Matching powers in a factorization for a sech-type well on the line

(a) A particle on the line has H = −d²/dx² + V with V = −24 sech²x + (83/4) sech⁴x − (37/4) sech⁶x + (7/4) sech⁸x − (1/4) sech¹⁰x (ħ²/2m = 1). E₀ is its lowest energy. Choose the factorization so as to cancel as much of V as possible. Does it give E₀ exactly?
(b) As in (a), with V = −24 sech²x + (143/4) sech⁴x − (121/4) sech⁶x + 10 sech⁸x − 4 sech¹⁰x.
(c) As in (a), with V = −24 sech²x + (183/4) sech⁴x − (177/4) sech⁶x + 18 sech⁸x − 9 sech¹⁰x.

Bounds are rounded outwards (lower ones down, upper ones up). Percentages come from the rounded numbers as printed.

(a) The ground state has no node, so work among even states. Put y = sech²x ∈ (0, 1], so that y′ = −2y tanh x, tanh²x = 1 − y and V = −24y + 83y²/4 − 37y³/4 + 7y⁴/4 − y⁵/4.

For real W(x), integrating ‖ψ′ + Wψ‖² by parts gives H = A†A + U, with A = d/dx + W and U = V + W′ − W². As A†A ≥ 0, E₀ ≥ inf U, and a number lies under U if the difference can be written with no negative term. Take W = (k + by + ay²) tanh x, and cancel the coefficients in U of
  y⁵: a² − 1/4 = 0, take a = 1/2
  y⁴: −a² + 2ab + 7/4 = b + 3/2 = 0, so b = −3/2
  y³: −2ab + 2ak + b² + 5a − 37/4 = k − 3 = 0, so k = 3

With W = (3 − 3y/2 + y²/2) tanh x,
  W′ = 6y − 13y²/2 + 5y³/2 and W² = 9 − 18y + 57y²/4 − 27y³/4 + 7y⁴/4 − y⁵/4
  U = −9
is constant. A annihilates χ = exp(−∫W), and W → 3 as x → ∞, so χ is normalizable. So E₀ = −9 exactly.

For comparison: take ψ = φ = (sech x)^(5/2), so that ψ′/φ = −(5/2) tanh x. Averaging over the normalized φ², ⟨yⁿ⁺¹⟩/⟨yⁿ⟩ = (2n + 5)/(2(n + 3)), so ⟨y⟩ = 5/6, ⟨y²⟩ = 35/48, ⟨y³⟩ = 21/32, ⟨y⁴⟩ = 77/128 and ⟨y⁵⟩ = 143/256. Then
  kinetic = ⟨25/4 − 25y/4⟩ = 25/4 − 125/24 = 25/24
  potential = ⟨−24y + 83y²/4 − 37y³/4 + 7y⁴/4 − y⁵/4⟩ = −20 + 2905/192 − 777/128 + 539/512 − 143/1024 = −30803/3072
and E₀ ≤ 25/24 − 30803/3072 = −9201/1024 < −8.98535. That is too high by 0.73% of the zero-point energy (2.00).

(b) Put y = sech²x ∈ (0, 1], so that y′ = −2y tanh x, tanh²x = 1 − y and V = −24y + 143y²/4 − 121y³/4 + 10y⁴ − 4y⁵.

Take W = (k + by + ay²) tanh x, and cancel the coefficients in U of
  y⁵: a² − 4 = 0, take a = 2
  y⁴: −a² + 2ab + 10 = 4b + 6 = 0, so b = −3/2
  y³: −2ab + 2ak + b² + 5a − 121/4 = 4k − 12 = 0, so k = 3

With W = (3 − 3y/2 + 2y²) tanh x,
  W′ = 6y − 25y²/2 + 10y³ and W² = 9 − 18y + 93y²/4 − 81y³/4 + 10y⁴ − 4y⁵
  U = −9
is constant. A annihilates χ = exp(−∫W), and W → 3 as x → ∞, so χ is normalizable. So E₀ = −9 exactly.

For comparison: take ψ = φ = sech³x, so that ψ′/φ = −3 tanh x. Averaging over the normalized φ², ⟨yⁿ⁺¹⟩/⟨yⁿ⟩ = 2(n + 3)/(2n + 7), so ⟨y⟩ = 6/7, ⟨y²⟩ = 16/21, ⟨y³⟩ = 160/231, ⟨y⁴⟩ = 640/1001 and ⟨y⁵⟩ = 256/429. Then
  kinetic = ⟨9 − 9y⟩ = 9 − 54/7 = 9/7
  potential = ⟨−24y + 143y²/4 − 121y³/4 + 10y⁴ − 4y⁵⟩ = −144/7 + 572/21 − 440/21 + 6400/1001 − 1024/429 = −30868/3003
and E₀ ≤ 9/7 − 30868/3003 = −27007/3003 < −8.9933. That is too high by 0.19% of the zero-point energy (3.50).

(c) Put y = sech²x ∈ (0, 1], so that y′ = −2y tanh x, tanh²x = 1 − y and V = −24y + 183y²/4 − 177y³/4 + 18y⁴ − 9y⁵.

Take W = (k + by + ay²) tanh x, and cancel the coefficients in U of
  y⁵: a² − 9 = 0, take a = 3
  y⁴: −a² + 2ab + 18 = 6b + 9 = 0, so b = −3/2
  y³: −2ab + 2ak + b² + 5a − 177/4 = 6k − 18 = 0, so k = 3

With W = (3 − 3y/2 + 3y²) tanh x,
  W′ = 6y − 33y²/2 + 15y³ and W² = 9 − 18y + 117y²/4 − 117y³/4 + 18y⁴ − 9y⁵
  U = −9
is constant. A annihilates χ = exp(−∫W), and W → 3 as x → ∞, so χ is normalizable. So E₀ = −9 exactly.

For comparison: take ψ = φ = sech⁴x, so that ψ′/φ = −4 tanh x. Averaging over the normalized φ², ⟨yⁿ⁺¹⟩/⟨yⁿ⟩ = 2(n + 4)/(2n + 9), so ⟨y⟩ = 8/9, ⟨y²⟩ = 80/99, ⟨y³⟩ = 320/429, ⟨y⁴⟩ = 896/1287 and ⟨y⁵⟩ = 14336/21879. Then
  kinetic = ⟨16 − 16y⟩ = 16 − 128/9 = 16/9
  potential = ⟨−24y + 183y²/4 − 177y³/4 + 18y⁴ − 9y⁵⟩ = −64/3 + 1220/33 − 4720/143 + 1792/143 − 14336/2431 = −26100/2431
and E₀ ≤ 16/9 − 26100/2431 < −8.9585. That is too high by 0.92% of the zero-point energy (4.50).